Moment hierarchy for the spin-1 Heisenberg model on a four-coordinated trigonal net, J = (1, −1)

Spins 1 sit on an infinite four-coordinated trigonal net. Its 3D cell has six sites (A1 to A6), and A3(−1,1,−1) is A3 shifted by (−1,1,−1) cells. Each cell's twelve bonds form two symmetry classes:
class 1, J₁ = 1: A1–A3, A1–A3(−1,1,−1), A2–A5, A2–A5(−1,1,1), A4–A6, A4–A6(−1,−1,1) (making chains)
class 2, J₂ = −1: A1–A2, A1–A2(0,0,−1), A3–A4, A3–A4(1,0,0), A5–A6, A5–A6(0,−1,0) (making chains)
H = Σ J Sᵢ·Sⱼ counts each bond once, with ħ = 1. Bound the ground-state energy per site, e.

Bounds and proved ranges are rounded outwards (lower ends down, upper ends up), and a tiny safety margin can shift even round values. Gaps and percentages come from the printed numbers.

Let c₁, c₂ be the means of ⟨S·S⟩ over each class. Then e = c₁ − c₂. Adding angular momenta shows −c₂ ≥ −1 on a bond and 2c₁ ≥ −3 on a two-arm star (A1, A3, A3(−1,1,−1)). Multiplying by 1 and 0.5 and summing gives e ≥ −2.5000.

Any state bounds e from above. These repeat a unit along the given cell vectors, perhaps with commuting or disjoint gates on top, so that interval arithmetic can evaluate them on the infinite lattice.
optimized unit | repeated by | e ≤
six unentangled spins | (1,0,0) (0,1,0) (0,0,1) | −1.7320
six spins with 12 commuting gates exp(−iθSᶻSᶻ), one a bond, in local axes | (1,0,0) (0,1,0) (0,0,1) | −1.8730
three 8-site clusters | (1,1,−2) (1,−1,0) (0,1,1) | −1.8627
three 8-site clusters joined by four 3-site and one 2-site gate | (1,1,−2) (1,−1,0) (0,1,1) | −1.8829

The matrix ⟨P†Q⟩ over any list of operators is positive semidefinite in every state. A ground state averaged over symmetries keeps its energy, so entries can be equated under translations and 12 point operations, and many vanish or coincide by spin symmetries and time reversal. Optimizing over the remaining entries, or moments, is a semidefinite program, whose dual certificate is verified in interval arithmetic. The list is centred on A1, with 1 included, and reach is the sum of an operator's sites' distances from the centre, in bonds. For example, with A1, A3, A2 as sites 0 to 2, the matrix's real part, summed over components, includes
P \ Q | S₀ | S₁ | S₂ | iS₀×S₁ | iS₀×S₂
S₀ | 2 | c₁ | c₂ | −c₁ | −c₂
S₁ | c₁ | 2 | ⟨S₁·S₂⟩ | c₁ | 0
S₂ | c₂ | ⟨S₁·S₂⟩ | 2 | 0 | c₂
iS₀×S₁ | −c₁ | c₁ | 0 | 4 − c₁ − ⟨(S₀·S₁)²⟩ | 2⟨S₁·S₂⟩ − Re⟨(S₀·S₁)(S₀·S₂)⟩
iS₀×S₂ | −c₂ | 0 | c₂ | 2⟨S₁·S₂⟩ − Re⟨(S₀·S₁)(S₀·S₂)⟩ | 4 − c₂ − ⟨(S₀·S₂)²⟩

rung | operators added (how many) | moments | e ≥ | relative gap to −1.8829 | uncertified c₁, c₂ | seconds
1 | Sᵢ to reach 1 (5) | 6 | −4.0001 | 112% | −2.00, 2.00 | <0.1
2 | Sᵢ to reach 3 (51) | 177 | −3.4642 | 84% | −1.73, 1.73 | <0.1
3 | Sᵢ·Sⱼ on bonds to reach 5 (52) | 458 | −3.4642 | 84% | −1.73, 1.73 | 0.1
4 | Sᵢ×Sⱼ on bonds to reach 3 (16) | 542 | −2.0598 | 9.4% | −1.24, 0.82 | 0.3
5 | rank-2 SᵢSⱼ on bonds to reach 3 (16) | 542 | −2.0598 | 9.4% | −1.24, 0.82 | 0.2
6 | products of spins two steps apart to reach 2 (54) | 1090 | −2.0102 | 6.8% | −1.23, 0.78 | 1
7 | three-spin products to reach 2 (24) | 1263 | −2.0060 | 6.5% | −1.24, 0.77 | 1
8 | Sᵢ to reach 4 (129); Sᵢ×Sⱼ on bonds to reach 5 (52); rank-2 SᵢSⱼ on bonds to reach 5 (52); three-spin products to reach 3 (72) | 4335 | −1.9741 | 4.8% | −1.21, 0.76 | 31
Rank 2 is the symmetric traceless part of the tensor product, and pairs two steps apart get all three products. Three-spin products live on connected triples, as Sᵢ(Sⱼ·Sₖ) and Sᵢ·(Sⱼ×Sₖ). The levels of a bond require −c₂ ≥ −1, but rungs 1, 2 and 3 have −2.00, −1.73 and −1.73. Rung 4 has −0.82.

Starting from rung 7's −2.0060, each group of operators is either dropped or extended by one shell, and the extensions' gains were used to choose rung 8:
operators | e ≥ if dropped | next reach (how many) | moments | e ≥ if extended
Sᵢ | −2.1665 | 4 (129) | 2268 | −1.9872
Sᵢ·Sⱼ on bonds | −2.0281 | 7 (152) | 2509 | −2.0056
Sᵢ×Sⱼ on bonds | −2.1597 | 5 (52) | 2145 | −1.9930
rank-2 SᵢSⱼ on bonds | −2.0060 | 5 (52) | 2145 | −2.0060
products of spins two steps apart | −2.0441 | not run | – | –
three-spin products | −2.0102 | 3 (72) | 1986 | −2.0016
Dropping Sᵢ costs most, 0.1605 or 130% of that rung's gap. Of the extensions that were run, that of Sᵢ gains most, 0.0188 or 15% of that rung's gap.

Rung 8 raises the −2.5000 worked out above to −1.9741, with a separate certificate that isn't printed. So −1.9741 ≤ e ≤ −1.8829, which is 0.1509 to 0.2421 below the unentangled state's −1.7320. Diagonalizing 12 sites with periods (1,−1,0) (0,1,1) (0,1,−1) gives an uncertified −2.0156, which the lower bound rules out for the infinite lattice. Minimizing and maximizing a mean under rung 7 and e ≤ −1.8829 bounds it too.
symmetry-averaged mean | rung 8, uncertified | best trial state | proved range
c₁ | −1.211 | −1.134 | −1.401 to −0.935
c₂ | 0.763 | 0.749 | 0.482 to 0.948
S·S on A1–A4 (2 steps) | −0.497 | not run | −0.672 to −0.241
S·S on A1–A1(0,0,1) (2 steps) | 0.745 | not run | ≥ −0.175
S·S on A1–A6 (3 steps) | 0.065 | not run | −0.500 to 0.613
S·S on A1–A3(−1,0,0) (3 steps) | −0.652 | not run | −1.242 to 0.446
S·S on A1–A4(0,1,0) (4 steps) | −0.300 | not run | not run

At other values of J₂, rung 7 and a state with commuting gates, its repeating unit and angles chosen afresh for each row, give these bounds, beside the rung's uncertified means:
J₂ | e ≥ | e ≤ | relative gap | c₁ | c₂ | S·S on A1–A4
−1.75 | −2.6309 | −2.5000 | 5.2% | −1.09 | 0.88 | −0.55
−1.5 | −2.4141 | −2.2818 | 5.8% | −1.13 | 0.85 | −0.54
−1.25 | −2.2049 | −2.0718 | 6.4% | −1.18 | 0.82 | −0.53
−0.75 | −1.8211 | −1.6893 | 7.8% | −1.29 | 0.70 | −0.49
−0.5 | −1.6561 | −1.5258 | 8.5% | −1.35 | 0.61 | −0.45
0 | −1.4465 | −1.2789 | 13% | −1.45 | 0.00 | 0.00